Cutting a C₁₈H₁₂ anion with one pentagon, one hexagon and two heptagons into fragments: lower bounds in the extended Hubbard model

The neutral parent is C₁₈H₁₂, with the SMILES C1=CC=C2C=C3C=CC=CC4=C3C(=C2C=C1)C=C4. Its 18 carbons, numbered in that order, have one π orbital each, and the 21 bonds are 1–2–…–16, 17–18, 1–16, 4–14, 6–12, 11–18 and 13–17. The Hamiltonian is H = −t Σ hᵢⱼ + U Σ nᵢ↑nᵢ↓ + V Σ (nᵢ − 1)(nⱼ − 1), where hᵢⱼ = Σσ (c†ᵢσ cⱼσ + h.c.) hops along a bond. Here t = 1, U = 3 and V = 1 on the bonds, so energies are in units of t.

We bound E₀, the lowest energy of this finite lattice model with 19 π electrons, using interacting pieces of at most seven atoms.

Bounds are rounded outwards (lower ones down, upper ones up, after a tiny safety margin that can shift even round values). Gaps and percentages come from the printed numbers.

From above, the best determinant found gives −12.861 and a matrix-product state of bond dimension 200 gives E₀ ≤ −14.234, with a hopping energy of −22.7. For a lower bound, put xᵢ = nᵢ − 1 and qᵢ = xᵢ²/2. Since Σxᵢ = 1, the on-site terms equal 3Σqᵢ + 1.5, and any multiple μ(Σxᵢ − 1) can be subtracted. If H is cut into pieces, E₀ is at least the sum of their lowest eigenvalues, each taken over all electron numbers N and spins S (Anderson's bound).

Start with the bonds. Each term is shared equally among those of the 21 pieces that contain it. Here μ = 3, which leaves a constant of 4.5. Like pieces share a row.

piece | how many | N, S | energy ≥
−h₁₂ + (3/2)(q₁ + q₂) − (3/2)(x₁ + x₂) + x₁x₂ | 8 | 2, 0 | −1.766
−h₃₄ + (3/2)q₃ + q₄ − (3/2)x₃ − x₄ + x₃x₄ | 8 | 2, 0 | −1.934
−h₄,₁₄ + q₄ + q₁₄ − (x₄ + x₁₄) + x₄x₁₄ | 5 | 2, 0 | −2.001

So E₀ ≥ 4.5 − 8×1.766 − 8×1.934 − 5×2.001 = −35.105. The pieces' ground states disagree: ⟨q₃⟩ is 0.219 in {2, 3} but 0.248 in {3, 4} (the trial state has 0.166). Moving a little of a term to the piece where it contributes the higher energy raises the sum.

The next table tunes the shares, then adds a free-electron piece that spans the whole graph (its minimum is −Σ|one-electron levels|), and then lets overlapping pieces trade terms Sᵢ·Sⱼ, xᵢxⱼ and longer hops that cancel in the sum. Each entry has its own tuned μ.

pieces | how many | atoms in each | equal | tuned | free piece | trades | gap/hopping energy | seconds
bonds | 21 | 2 | −35.07 | −34.78 | −20.52 | −20.52 | 28% | 3.8
stars (an atom and its neighbours) | 18 | 3–4 | −20.12 | −18.16 | −17.67 | −17.28 | 13% | 4.9
connected triples | 30 | 3 | −22.76 | −21.12 | −18.53 | −18.09 | 17% | 9.1
pentagons, hexagons and heptagons | 4 | 5–7 | −17.77 | −17.32 | −16.31 | −16.10 | 8.2% | 120
connected sets of four | 50 | 4 | −23.14 | −17.75 | −17.34 | −16.46 | 9.8% | 100
bonds with all their neighbours | 21 | 4–6 | −20.25 | −17.46 | −17.07 | −15.84 | 7.1% | 91

For the bonds with all their neighbours, the three steps remove 46%, 6% and 20% of the equal shares' gap. The bonds with all their neighbours end above the pentagons, hexagons and heptagons, although the latter have up to seven atoms.

Here is a whole certificate on the pentagons, hexagons and heptagons, with the shares from the column “free piece” rounded. Here μ = 0.79, which leaves a constant of 2.29. A piece's slack is its mean in the trial state less its bound.

piece | copies | N, S | energy ≥ | slack
−0.98h₁₂ − 0.97h₁,₁₆ − 0.93h₂₃ − 0.63h₃₄ − 0.48h₄,₁₄ − 0.62h₁₄,₁₅ − 0.88h₁₅,₁₆ + 3(q₁ + q₂ + q₃ + q₁₅ + q₁₆) + 1.62q₄ + 1.89q₁₄ − 0.76(x₁ + x₂) − 0.78x₃ − 0.46x₄ − 0.49x₁₄ − 0.77(x₁₅ + x₁₆) + x₁x₂ + x₁x₁₆ + x₂x₃ + x₃x₄ + x₁₄x₁₅ + x₁₅x₁₆ + 0.7x₄x₁₄ | 1 | 7, 1/2 | −4.233 | 0.261
−0.46h₄₅ − 0.13h₄,₁₄ − 0.45h₅₆ − 0.17(h₆,₁₂ + h₁₂,₁₃) − 0.05h₁₃,₁₄ + 1.38q₄ + 3q₅ + 1.21q₆ + 0.64q₁₂ + 1.26q₁₃ + 1.11q₁₄ − 0.33(x₄ + x₁₂) − 0.71x₅ − 0.38x₆ − 0.39x₁₃ − 0.28x₁₄ + x₄x₅ + x₅x₆ + x₁₃x₁₄ + 0.3x₄x₁₄ + 0.33x₆x₁₂ + 0.16x₁₂x₁₃ | 1 | 7, 1/2 | −1.064 | 0.467
−0.62h₆₇ − 0.37h₆,₁₂ − 0.91h₇₈ − 0.94h₈₉ − 0.92h₉,₁₀ − 0.6h₁₀,₁₁ − 0.39h₁₁,₁₂ + 1.79q₆ + 3(q₇ + q₈ + q₉ + q₁₀) + 1.49q₁₁ + 1.15q₁₂ − 0.38x₆ − 0.75(x₇ + x₉) − 0.74x₈ − 0.7x₁₀ − 0.49x₁₁ − 0.33x₁₂ + x₆x₇ + x₇x₈ + x₈x₉ + x₉x₁₀ + x₁₀x₁₁ + 0.67x₆x₁₂ + 0.42x₁₁x₁₂ | 1 | 7, 1/2 | −3.673 | 0.345
−0.22h₁₁,₁₂ − 0.51h₁₁,₁₈ − 0.18h₁₂,₁₃ − 0.33h₁₃,₁₇ − 0.75h₁₇,₁₈ + 1.51q₁₁ + 1.21q₁₂ + 1.74q₁₃ + 3(q₁₇ + q₁₈) − 0.18x₁₁ − 0.11x₁₂ − 0.22x₁₃ − 0.72x₁₇ − 0.74x₁₈ + 0.58x₁₁x₁₂ + x₁₁x₁₈ + x₁₃x₁₇ + x₁₇x₁₈ + 0.84x₁₂x₁₃ | 1 | 6, 0 | −1.357 | 0.302
−0.02h₁₂ − 0.03h₁,₁₆ − 0.07h₂₃ − 0.37h₃₄ − 0.54h₄₅ − 0.39(h₄,₁₄ + h₁₁,₁₂) − 0.55h₅₆ − 0.38(h₆₇ + h₁₄,₁₅) − 0.46h₆,₁₂ − 0.09h₇₈ − 0.06h₈₉ − 0.08h₉,₁₀ − 0.4h₁₀,₁₁ − 0.49h₁₁,₁₈ − 0.65h₁₂,₁₃ − 0.95h₁₃,₁₄ − 0.67h₁₃,₁₇ − 0.12h₁₅,₁₆ − 0.25h₁₇,₁₈ − 0.03(x₁ + x₂ + x₆) − 0.01x₃ − 0.08x₅ − 0.04(x₇ + x₉) − 0.05(x₈ + x₁₈) − 0.09x₁₀ − 0.12x₁₁ − 0.02(x₁₂ + x₁₄ + x₁₅ + x₁₆) − 0.18x₁₃ − 0.07x₁₇ | 1 | free | −8.289 | 0.716

So E₀ ≥ 2.29 − 4.233 − 1.064 − 3.673 − 1.357 − 8.289 = −16.326. The slacks add up to 2.091, which is this certificate's gap up to rounding, and 34% of that lies in the free piece. The best entry in the table of all the cuts gives −15.84 ≤ E₀ ≤ −14.234.